Choosing N-representability conditions beyond P, Q and G: 10 electrons in 8 orbitals of the molecule ClC1C=N1

The molecule C₂H₂ClN (SMILES ClC1C=N1, with its heavy atoms numbered from the left). Bond lengths in Å: Cl–C2 1.76; C2–N 1.48; C2–H5 1.08. We keep 10 electrons in 8 localized RHF/6-31G* orbitals, and freeze the other 28. Filled in the mean field: 1 = σ(Cl–C2), 2 = σ(C2–N), 3 = σ(C2–H5), 4 = p(Cl), 5 = p′(Cl). Empty: 6 = σ*(Cl–C2), 7 = σ*(C2–N), 8 = σ*(C2–H5).

H = Σ h_pq E_pq + ½ Σ (pq|rs)(E_pq E_rs − δ_qr E_ps), where E_pq = a_p†a_q + b_p†b_q, and a and b annihilate up and down electrons. Our bounds are for this finite model, defined by these rounded integrals, with h_pq = h_qp, (pq|rs) = (qp|rs) = (rs|pq) and all others zero. Repulsion integrals under 15 were replaced by their mean field. All energies are in millihartree.
h11 = −4571, h22 = −3865, h33 = −3942, h44 = −3676, h55 = −3661, h66 = −3718, h77 = −3118, h88 = −2979, h12 = −62, h13 = −135, h14 = −25, h16 = 77, h17 = −28, h18 = −48, h23 = −98, h24 = 21, h25 = −38, h26 = 41, h27 = −449, h28 = −41, h34 = −38, h35 = −5, h36 = 150, h37 = −41, h38 = −456, h47 = −11, h48 = −15, h57 = 13, h67 = −39, h68 = −18, h78 = 22
(11|11) = 643, (11|22) = 353, (11|33) = 373, (11|44) = 438, (11|55) = 437, (11|66) = 544, (11|77) = 374, (11|88) = 369, (22|22) = 686, (22|33) = 393, (22|44) = 230, (22|55) = 230, (22|66) = 391, (22|77) = 631, (22|88) = 389, (33|33) = 715, (33|44) = 240, (33|55) = 236, (33|66) = 411, (33|77) = 421, (33|88) = 648, (44|44) = 524, (44|55) = 465, (44|66) = 387, (44|77) = 239, (44|88) = 237, (55|55) = 522, (55|66) = 386, (55|77) = 238, (55|88) = 232, (66|66) = 532, (66|77) = 418, (66|88) = 406, (77|77) = 630, (77|88) = 417, (88|88) = 641
(14|14) = 30, (15|15) = 30, (16|16) = 132, (17|17) = 15, (23|23) = 15, (27|27) = 165, (36|36) = 25, (37|37) = 26, (38|38) = 155, (45|45) = 29, (46|46) = 18, (56|56) = 17, (67|67) = 25, (68|68) = 24, (78|78) = 22
(11|13) = 27, (11|26) = −20, (11|27) = 82, (11|36) = −34, (11|37) = −16, (11|38) = 78, (11|78) = −27, (22|16) = −96, (22|17) = 29, (22|23) = 20, (22|27) = −30, (22|37) = 36, (22|38) = 86, (22|47) = −20, (22|57) = 23, (22|68) = 34, (33|14) = 15, (33|16) = −104, (33|17) = −15, (33|18) = 32, (33|27) = 102, (33|28) = 20, (33|38) = 19, (33|48) = 15, (33|67) = 37, (44|16) = 87, (44|27) = 31, (44|36) = −21, (44|38) = 27, (44|47) = 20, (44|48) = −16, (44|57) = −18, (55|16) = 87, (55|27) = 32, (55|36) = −21, (55|38) = 28, (55|47) = 16, (55|57) = −23, (66|13) = 20, (66|16) = −54, (66|27) = 92, (66|36) = −20, (66|38) = 98, (66|78) = −23, (77|16) = −107, (77|17) = 22, (77|27) = −16, (77|37) = 25, (77|38) = 99, (77|47) = −20, (77|57) = 23, (77|68) = 31, (88|16) = −104, (88|18) = 28, (88|27) = 98, (88|28) = 16, (88|48) = 17, (88|67) = 28
(13|36) = −16, (13|38) = 16, (14|46) = 20, (15|56) = 20, (16|27) = −38, (16|38) = −42, (17|67) = −16, (23|37) = 17, (26|67) = 16, (27|38) = 39, (28|78) = 15, (36|68) = 19, (37|78) = 19

How cheaply can we bound the energy E of the lowest singlet to within 0.5? The variational 2-RDM (two-electron reduced density matrix) lower bound, or bootstrap, is a semidefinite program. Its unknowns are the one- and two-body moments (expectation values), and it minimizes ⟨H⟩ under conditions that the true state meets. The moments that it finds, the minimizer, need not be those of any state. They can be taken real, and averaged over spin rotations. We start with the sum rules ⟨N⟩ = 10, ⟨E_pq N⟩ = 10⟨E_pq⟩ and ⟨S²⟩ = 0, and with ⟨O†O⟩ ≥ 0 for every O that removes two electrons (the P condition), adds two (Q) or moves one (G). At each step we try further conditions, going on to larger ones, up to a limit, if none gains much. We shortlist them by their results, and from that list keep the cheapest that meets the target, or else the cheapest that gains at least two thirds as much as the best.

For orbital 1, say, n1 = E11, m1 = 2 − n1, S1 is its spin, and z1, s1 and d1 project on zero, single and double occupation. A configuration lists the number of electrons in each orbital. The upper bound comes from a truncated configuration-interaction (CI) trial state, here multireference CISD (up to two electrons moved from 22222000 or 20222020), at −23016.55. Its main configurations, with their weights rounded down, are 22222000 97.3%, 20222020 0.92%, 02222200 0.69%, 22022002 0.64%, 12122101 0.11%, 11222110 0.09%. We build several such states with the help of full CI, which is affordable here, and pick one with a small error. Full CI also guides the search, by showing how much is left to gain. Numbers are computed in floating point unless they are called proved. Proved bounds are rounded outwards. Unproved energies and gains can be off by 1 in their last digit, as we round them so that they add up. Working uses the printed numbers, an expectation value given without working uses the unrounded moments, and a 0 may be a small number rounded.

Step 1. P, Q and G give −23019.16, which leaves a gap of 2.61. We show a few of the moments, rounded, in units of 10⁻⁵. We mostly pick ones that differ a lot from the trial state's, or that a test below depends on.
moment | meaning | trial state | minimizer
d7 | σ*(C2–N) doubly occupied | 964 | 1052
z3 | σ(C2–H5) empty | 682 | 840
m3n7 | holes in σ(C2–H5) times electrons in σ*(C2–N) | 177 | 1661
n7n8 | electrons in σ*(C2–N) times electrons in σ*(C2–H5) | 118 | 1573
S3·S8 | spin correlation of σ(C2–H5) and σ*(C2–H5) | −151 | −121
S6·S7 | spin correlation of σ*(Cl–C2) and σ*(C2–N) | 1 | 101
E83² | a pair from σ(C2–H5) to σ*(C2–H5) | −16041 | −16954
Against the trial state, the minimizer changes the terms of H that move no electrons by +4.76. Among the others, it saves most on moving a pair from σ(C2–H5) to σ*(C2–H5) (−1.42), then a pair from σ(Cl–C2) to σ*(Cl–C2) (−1.24), then a pair from σ(C2–H5) to σ*(Cl–C2) (−0.63).
With K = n6 + n7 + n8 electrons excited, ⟨K(K − 1)⟩/⟨K⟩ would be 1 for double excitations alone. It is 1.02 in the trial state and 2.20 in the minimizer, whose excitations come in larger bunches.

To find the numbered tests, we scan thousands of simple inequalities at the minimizer, and pick a few that it breaks, favouring short ones with a large estimated gain. For contrast, we sometimes add one that it meets.

(1) The spin of σ*(C2–H5) can couple to σ(C2–H5) only while that holds one electron, and S3·S8 is −¾ in a singlet and ¼ in a triplet. So S3·S8 ≥ −¾ s3.
⟨¾ s3 + S3·S8⟩ = ¾(131) + (−121) = −22.75, which is impossible. The trial state gives 16.

(2) W = 2 S2·S7 − S6·S7 vanishes unless σ*(C2–N) has an unpaired electron. If only orbital 2 has one too, W ≥ −3/2, and if only 6 has, W ≥ −¼. If both have, W is ¼ in the quartet and −¼ ± ½√7 in the doublets. So, rounding down, W ≥ −(13/8) s7.
⟨(13/8) s7 + 2 S2·S7 − S6·S7⟩ = (13/8)(142) + 2(−127) − 101 ≈ −124, which is impossible. The trial state gives 27.5. Mixing in 124/151.5 ≈ 82% of the trial state would repair it, so alone it can close at most that much of the gap.

(3) X = m3 − n8, or 2 less the electrons in σ(C2–H5) and σ*(C2–H5), takes integer values, so X² ≥ X.
⟨X⟩ = ⟨m3 − n8⟩ = 1810 − 1753 = 57
⟨X²⟩ = ⟨m3 + n8 + 2 z3 + 2 d8 − 2 m3n8⟩ = 1810 + 1753 + 2(840) + 2(747) − 2(3331) = 75
⟨½X(X − 1)⟩ = ½(75) − ½(57) = 9, so it holds. The trial state gives 34.

Erdahl's T1 condition is ⟨O†O + OO†⟩ ≥ 0 for any sum O of products of three annihilators. The three-body terms cancel. T2 is like T1, but for products of a creator followed by two annihilators. T2′ extends T2 by letting each of its two squares add its own single annihilators, on any of the same orbitals, to O. Braces limit O to some orbitals. Three sets in braces give the orbitals for each of O's three factors. Doublet or quartet limits O to that spin. We can ask that a few orbitals have a positive reduced density matrix, with only the electron numbers and spins that the other orbitals can complete. Its higher moments are new unknowns, shared with any other condition on those orbitals.
A condition's cost is its number of Lagrange multipliers: one for an equation or inequality, and r(r + 1)/2 for each spin block with r rows, which makes 6304 for P, Q and G. Its least eigenvalue is that of its matrix at the current minimizer, in the moments' units, with a row for each distinct product of operators. Its gain is the rise in the bound when we add it and solve again. A density matrix has a row for each allowed state. Higher moments are chosen to make the least eigenvalue as large as possible, even where kept conditions share them.
To search for good orbitals for a type of condition, we estimate the gains of many choices, solve with up to three of the most promising, and list the best. Other candidates may just take the orbitals of a numbered test. In all we solve with 14 conditions, and list 9.
condition | cost | least eigenvalue | gain
(2) alone | 1 | – | 0.05
density matrix of {3,8} | 15 | −3.8 | 0.02
(1) for every choice of orbitals | 56 | – | 0.03
(2) for every choice of orbitals | 336 | – | 0.07
T2′ on {1,3,8}†{1,3}{3,8} | 423 | −163 | 0.26
quartet T1 on {1,2,3,4,6,7,8} | 630 | −158 | 0.40
quartet T2 on {1,3,6,7,8} | 1275 | −280 | 1.00
T1 on {6,7,8}{3,6,7,8}{1,2,3,7,8} | 1411 | −277 | 1.06
T2 on {1,2,3,4,6,7,8}†{2,3}{2,7} | 1456 | −253 | 0.65
We keep quartet T2 on {1,3,6,7,8}, and the gap falls to 1.61.

Step 2.
moment | meaning | trial state | minimizer
d7 | σ*(C2–N) doubly occupied | 964 | 1035
m2m3 | holes in σ(C2–N) times holes in σ(C2–H5) | 127 | 1259
m3n7 | holes in σ(C2–H5) times electrons in σ*(C2–N) | 177 | 1380
S2·S7 | spin correlation of σ(C2–N) and σ*(C2–N) | −135 | −129
E83² | a pair from σ(C2–H5) to σ*(C2–H5) | −16041 | −16563
⟨K(K − 1)⟩/⟨K⟩ is 1.76, against 1.02 in the trial state.

(4) An odd number of electrons in σ(C2–N) leaves a net spin. With Y = m2 − 1 and T = S2 + 2 S7, Y + 2Tz is odd, so its square is at least 1, and averaging over rotations gives 3Y² + 4T² ≥ 3.
⟨Y²⟩ = ⟨1 − m2 + 2 z2⟩ = 100000 − 2190 + 2(971) = 99752
⟨T²⟩ = ⟨¾ s2 + 3 s7 + 4 S2·S7⟩ = ¾(248) + 3(156) + 4(−129) = 138
⟨3Y² + 4T² − 3⟩ = 3(99752) + 4(138) − 300000 = −192, which is impossible. The trial state gives 43.

We solve with 12 conditions, and list 8.
condition | cost | least eigenvalue | gain
density matrix of {2,7} | 15 | −2.4 | 0.01
(4) for every choice of orbitals | 56 | – | 0.00
T2 on {2,3,8}†{2,3}{3,8} | 276 | −97 | 0.11
T2 on {2,3,8} | 423 | −109 | 0.11
quartet T2 on {1,2,6,7,8}†{2,6,7,8}{3,6,7,8} | 1275 | −164 | 0.31
quartet T2 on {1,2,3,7,8} | 1275 | −175 | 0.41
T1 on {6,7,8}{3,6,7,8}{1,2,3,7,8} | 1411 | −152 | 0.29
T2′ on {2,3,8}†{2,3,7}{2,7,8} | 1446 | −193 | 0.18
We keep quartet T2 on {1,2,3,7,8}, and the gap falls to 1.20.

Step 3. The unit is now 10⁻⁴.
moment | meaning | trial state | minimizer
m1n7 | holes in σ(Cl–C2) times electrons in σ*(C2–N) | 15 | 83
m2n6 | holes in σ(C2–N) times electrons in σ*(Cl–C2) | 14 | 86
n6n7 | electrons in σ*(Cl–C2) times electrons in σ*(C2–N) | 14 | 96
E61² | a pair from σ(Cl–C2) to σ*(Cl–C2) | −1658 | −1715
E83² | a pair from σ(C2–H5) to σ*(C2–H5) | −1604 | −1655
⟨K(K − 1)⟩/⟨K⟩ is 1.48, against 1.02 in the trial state.

We solve with 17 conditions, and list 9.
condition | cost | least eigenvalue | gain
quartet T1 on {2,3,4,6,7,8} | 210 | −2.3 | 0.01
T2′ on {2,6,7}†{2,6}{2,7} | 423 | −3.5 | 0.03
T2 on {2,6,7} | 423 | −3.5 | 0.03
quartet T2 on {1,2,6,7,8}†{2,6,7,8}{3,6,7,8} | 1275 | −6.3 | 0.07
quartet T2 on {2,3,4,6,7} | 1275 | −4.2 | 0.04
T2 on {1,2,4,5,6,7,8}†{2,6}{2,7} | 1456 | −4.7 | 0.06
T1 on {1,2,3,6,7,8} | 2695 | −12 | 0.23
T2′ on {2,3,6,7} | 2928 | −5.3 | 0.04
T2′ on {1,2,3,6,7}†{1,2,6}{1,2,7} | 3705 | −18 | 0.07
We keep T1 on {1,2,3,6,7,8}, and the gap falls to 0.97.

Step 4.
moment | meaning | trial state | minimizer
m3n6 | holes in σ(C2–H5) times electrons in σ*(Cl–C2) | 19 | 44
n6n7 | electrons in σ*(Cl–C2) times electrons in σ*(C2–N) | 14 | 39
n6n8 | electrons in σ*(Cl–C2) times electrons in σ*(C2–H5) | 12 | 34
E61² | a pair from σ(Cl–C2) to σ*(Cl–C2) | −1658 | −1709
E83² | a pair from σ(C2–H5) to σ*(C2–H5) | −1604 | −1649
Against the trial state, the minimizer changes the terms of H that move no electrons by +2.41. Among the others, it saves most on moving a pair from σ(C2–H5) to σ*(C2–H5) (−0.70), then a pair from σ(Cl–C2) to σ*(Cl–C2) (−0.67), then two electrons from σ(Cl–C2) and σ(C2–N) to σ*(Cl–C2) and σ*(C2–N) (−0.36).
⟨K(K − 1)⟩/⟨K⟩ is 1.22, against 1.02 in the trial state.

A triangle inequality says that the probabilities of an occupation pattern on three spin orbitals and of its opposite have a nonnegative sum.
We solve with 18 conditions, and list 12. From a long list like this one we also drop some at random, but never the best of all.
condition | cost | least eigenvalue | gain
quartet T1 on {1,2,3,4,6,7,8} | 630 | −0.63 | 0.01
all triangle inequalities | 1120 | −0.08 | 0.00
T2 on {1,3,4,8} | 2380 | −2.0 | 0.02
T1 on {4,7,8}{2,3,7,8}{1,2,3,4,5} | 3332 | −2.2 | 0.01
T2′ on {1,2,3,6,7}†{1,2,6}{1,2,7} | 3705 | −1.3 | 0.01
T1 on {2,3,6,7,8}{1,2,4,6,7,8}{1,3,4,6,7,8} | 6735 | −2.2 | 0.04
T2 on {1,2,3,6,7} | 9150 | −2.2 | 0.04
all of T1 | 15792 | −3.1 | 0.13
T2′ on {1,3,4,5,8}†{3,6,7,8}{1,3,4,5,8} | 22570 | −2.7 | 0.04
T2 on {1,2,3,6,7,8} | 27531 | −4.8 | 0.30
T2′ on {1,2,3,6,7,8}†{1,3,6,7,8}{2,3,6,7,8} | 27531 | −9.1 | 0.46
T2′ on {1,2,3,6,7,8} | 30201 | −9.3 | 0.48
We keep T2′ on {1,2,3,6,7,8}, and the gap falls to 0.49.

These four additions cost 35446, and meet the target. Leaving out each addition in turn would lose 0.00, 0.00, 0.00 and 0.48. So T1 on {1,2,3,6,7,8}, the costliest that the target can spare, could now be dropped, which would save 2695 and leave a gap of 0.49. For comparison, P, Q and G would leave 0.88 with all of T1 at a cost of 15792, or 0.42 with all of T2′ at a cost of 164856.

For the conditions that we kept, the Lagrange multipliers write H as a constant plus terms with nonnegative expectation values (a sum-of-squares certificate, too long to print). Rounding them and the trial state, checking in exact arithmetic and rounding the result outwards proves −23017.04 ≤ E ≤ −23016.55.
Evaluating the certificate in the trial state shows where the remaining gap is, rounded so as to add up: 0.02 in P, 0.02 in Q, 0.12 in G and 0.33 in T2′ on {1,2,3,6,7,8}. The other conditions have under 0.01 each. Full CI gives −23016.93, so 0.38 of the gap is the trial state's own error.